The quantum defect of the 1s ns series around a charge 6 with an inner particle of mass 9 and charge −1

In atomic units and in the continuum, with a fixed centre, H = p₁²/18 + p₂²/2 − 6/r₁ − 6/r₂ + 1/r₁₂. Write its levels with L = 0 and even parity as −162 + εₙ, for n = 1, 2, …, and bound εₙ.

Final and intermediate bounds are rounded outwards (lower ones down, upper ones up), with their coefficients rounded in the safe direction. Gaps come from the printed bounds.

1. Projection. Let P put particle 1 in e^(−54r), at −162. States orthogonal to P lie above −81/2 − 18 = −117/2 even without repulsion. As ⟨r₁²⟩ = 1/972 ≤ 0.0321², Pr₁₂P ≤ √(r² + 0.0321²)P, with r = r₂. By Cauchy–Schwarz 1/r₁₂ ≥ P(Pr₁₂P)⁻¹P, so the εₙ lie above the s levels of V = −6/r + 1/√(r² + 0.0321²).

2. Tangents. With y = r/0.0321, the repulsion is 0.0321f(y)/r², where f = y²/√(1 + y²). Its slope y(y² + 2)/(1 + y²)^(3/2) rises until y = √2 and then stays above 1, so f lies above its tangents of slope at most 1, whose coefficients are rounded down here. Each gives a Coulomb potential with a 1/r² term, which is solved by lowering ℓ and n by some δ. The rows include the best of six tangents tried.
At y = 8/15, the line 0.836y − 0.196 gives V ≥ −5.164/r − 0.00630/r², δ = 0.5 − √(0.5² − 0.0126) ≤ 0.0128 and ε₁ ≥ −5.164²/(2·0.9872²) ≥ −13.682.
At y = 3/4, the line 0.984y − 0.288 gives V ≥ −5.016/r − 0.00925/r², δ = 0.5 − √(0.5² − 0.0185) ≤ 0.0189 and ε₁ ≥ −5.016²/(2·0.9811²) ≥ −13.070.
At y² = (√5 − 1)/2, the line y − 0.301 gives V ≥ −5/r − 0.00967/r², δ = 0.5 − √(0.5² − 0.01934) ≤ 0.0198 and ε₁ ≥ −5²/(2·0.9802²) ≥ −13.011.

3. Trial states. The cloud of e^(−54r) has the potential 1/r − (54 + 1/r)e^(−108r) < 1/r. So outer orbitals of charge 5 give εₙ ≤ −25/(2n²), by min–max. For e^(−5r) the exponential term takes off a further (5/59)³·(54 + 59) ≥ 0.068, so ε₁ ≤ −25/2 − 0.068 = −12.568.

Result: −13.011 ≤ ε₁ ≤ −12.568. Relative to the fully screened binding energy, 25/2, the gaps are 8.9% (slope 0.836), 4.0% (slope 0.984) and 3.5% (slope 1). Higher up, with the best of these lines each time:
−3.188 ≤ −5²/(2·1.9802²) ≤ ε₂ ≤ −25/8 = −3.125
−1.408 ≤ −5²/(2·2.9802²) ≤ ε₃ ≤ −25/18 ≤ −1.388
−0.5040 ≤ −5²/(2·4.9802²) ≤ ε₅ ≤ −1/2 = −0.5
−0.031312 ≤ −5²/(2·19.9802²) ≤ ε₂₀ ≤ −1/32 = −0.03125
Every member's quantum defect lies between 0 and 0.0198.